24 spin-polarized electrons on Haldane's sphere at 2l = 37 with V₁ repulsion

N = 24 spin-polarized electrons share the 38 orbitals of one Landau level on a sphere, a finite shell with l = 37/2. That is the value 2l = (5/3) N − 3 of the Read–Rezayi ν = 3/5 state. With n_m the number of pairs of angular momentum 2l − m (m odd), and Haldane's pseudopotentials V_m as coefficients,
H = n₁.
Bound the ground-state energy E.

Bounds are rounded outwards (lower ones down, upper ones up), and the certificate's constant down. Gaps come from the printed numbers.

The 19 numbers n_m ≥ 0 sum to 276. Spread evenly over the pair states they give 28.66, the mean energy of all 9.7×10⁹ states. The occupations 10011111110000001111111111000001111110 of the L_z orbitals give E ≤ 23.32. An unrestricted determinant (0.3 s) gives E ≤ 22.08. Gaps to the best upper bound are given as shares of the 6.58 gained below that mean.

Minimizing ⟨H⟩ over mean n_m, under conditions that every state obeys, bounds E from below. The rank-k density multipole has the square G_k = 24 + 2 Σ R_k(m) n_m ≥ 0, where the 6j symbol in R_k(m) = 38(−1)^m{37/2 37/2 37−m; 37/2 37/2 k} makes it a polynomial in x = (37 − m)(38 − m)/721.5 − 1: R₁ = x, R₂ = (1443 x² + 2 x − 481)/960. The 14 holes form h_m = n_m − (5/19) w_m ≥ 0 pairs in a channel of w_m states, so n₁ ≥ 365/19, n₃ ≥ 345/19, n₅ ≥ 325/19 and so on.
The G_k with k ≤ 4 leave the bound at the trivial 0.
With G₁, …, G₅ alone, the minimum 4.95 has n₁ ≈ 4.95, n₃ ≈ 79.04, n₁₁ ≈ 71.59, n₁₃ ≈ 48.13, n₂₅ ≈ 59.41 and n₂₇ ≈ 12.88, where R₅ ≈ −0.281, −0.297, −0.039, −0.271, 0.418, 0.301 and G₁ = G₂ = G₃ = G₄ = G₅ = 0. Dually, with rounded multipliers, every V_m ≥ 0.1334 + 0.4543 R₁ + 0.6797 R₂ + 0.7317 R₃ + 0.5362 R₄ + 0.2548 R₅, and Σ R_k n_m ≥ −12, so E ≥ 276·0.1334 − 12·2.6567 ≥ 4.93.
With G₁, …, G₆ alone, the minimum 9.84 has n₁ ≈ 9.846, n₃ ≈ 66.74, n₉ ≈ 38.63, n₁₁ ≈ 64.85, n₂₁ ≈ 65.40, n₂₃ ≈ 15.55 and n₃₇ ≈ 14.99, where R₆ ≈ −0.418, −0.008, −0.201, −0.315, 0.125, −0.146, 1.000 and G₁ = G₂ = G₃ = G₄ = G₅ = G₆ = 0. Dually, again with rounded multipliers, every V_m ≥ 0.1671 + 0.4936 R₁ + 0.7060 R₂ + 0.7427 R₃ + 0.5986 R₄ + 0.3605 R₅ + 0.1249 R₆, so E ≥ 276·0.1671 − 12·3.0263 ≥ 9.80.
With G₁, …, G₈ alone, the minimum 10.75 has n₁ ≈ 10.757, n₃ ≈ 63.99, n₉ ≈ 60.91, n₁₁ ≈ 33.34, n₁₉ ≈ 71.45, n₂₁ ≈ 1.54, n₂₉ ≈ 28.21 and n₃₁ ≈ 5.79, where R₇ ≈ −0.460, 0.246, −0.260, 0.033, −0.263, −0.318, 0.378, 0.099 and G₁ = G₂ = G₃ = G₄ = G₅ = G₆ = G₇ = 0.
With G₁, …, G₁₀ alone, the minimum 10.80 has n₁ ≈ 10.80, n₃ ≈ 63.83, n₉ ≈ 63.21, n₁₁ ≈ 29.07, n₁₇ ≈ 13.30, n₁₉ ≈ 57.21, n₂₇ ≈ 21.52, n₂₉ ≈ 12.09 and n₃₇ ≈ 4.96, where R₁₀ ≈ −0.263, 0.058, 0.016, −0.256, 0.093, −0.224, 0.148, −0.250, 1.000 and G₁ = G₂ = G₃ = G₄ = G₅ = G₆ = G₇ = G₁₀ = 0.
Each row gives the bound, and the multipole that its minimum violates most, both from unrounded n_m.
conditions | E ≥ | gap | worst multipole | time
G_k, k ≤ 4 | 0.00 | 336% | G₅ = −149 | 1 ms
G_k, k ≤ 5 | 4.95 | 260% | G₆ = −96 | 2 ms
G_k, k ≤ 6 | 9.84 | 186% | G₁₅ = −76 | 3 ms
G_k, k ≤ 8 | 10.75 | 172% | G₁₀ = −41 | 4 ms
G_k, k ≤ 10 | 10.80 | 171% | G₁₁ = −60 | 5 ms
G_k, k ≤ 12 | 11.12 | 167% | G₁₃ = −64 | 9 ms
G_k, k ≤ 16 | 12.67 | 143% | G₁₇ = −41 | 10 ms
G_k, k ≤ 20 | 13.86 | 125% | G₂₉ = −13 | 40 ms
G_k, k ≤ 28 | 13.86 | 125% | G₃₅ = −3.0 | 50 ms
G_k, k ≤ 37 | 13.87 | 125% | all ≥ 0 | 70 ms
all G_k, holes | 19.21 | 44% | all ≥ 0 | 0.3 s

A rounded certificate for the full linear program subtracts
h₁
from H, leaving the constant 19.21052 and pair energies ≥ 0.00000. So E ≥ 0 + 19.21052 ≥ 19.21. The best trial state's excess of 2.87 over that sits, by unrounded values, in h₁ (100%).

For cubic O, O†O + OO† has no three-body part, so it constrains the n_m too. Its positivity for O = a†a†a† (T1: 51 blocks up to 6×6, 90 ms) leaves the bound as it is. Adding O = a†a†a (T2: 55 blocks up to 19×19, 0.4 s) leaves the bound as it is. In all, 19.21 ≤ E ≤ 22.08.

The mean n_m for m ≤ 19 at each optimum, and the structure factor from all the unrounded n_m (uncertified):
m | x | spread evenly | linear program | best trial
1 | 0.85 | 28.66 | 19.21 | 22.07
3 | 0.65 | 27.09 | 31.88 | 29.46
5 | 0.46 | 25.52 | 31.30 | 29.35
7 | 0.29 | 23.95 | 20.04 | 23.23
9 | 0.13 | 22.38 | 26.00 | 19.90
11 | −0.03 | 20.81 | 14.74 | 19.97
13 | −0.17 | 19.24 | 18.93 | 20.73
15 | −0.30 | 17.67 | 22.15 | 19.80
17 | −0.42 | 16.10 | 14.48 | 17.24
19 | −0.53 | 14.53 | 16.26 | 14.42
G_k/24 for k = 1, …, 12, linear program: 0, 0, 0, 0.20, 0, 1.59, 0.30, 1.25, 0.35, 0.79, 0.21, 0.53.
Best trial: 0.03, 0.09, 0.16, 0.24, 0.32, 0.76, 0.96, 0.48, 0.50, 0.50, 0.49, 0.46.

Adding ⟨H⟩ ≤ 22.08 and extremizing each quantity proves that every ground state has 24.60 ≤ ⟨n₃⟩ ≤ 38.28, 2.05 ≤ ⟨G₇⟩ ≤ 42.61 and G₁ ≤ 16.7. As L(L + 1) = 360.75 G₁, its angular momentum is L ≤ 77, out of a possible 168.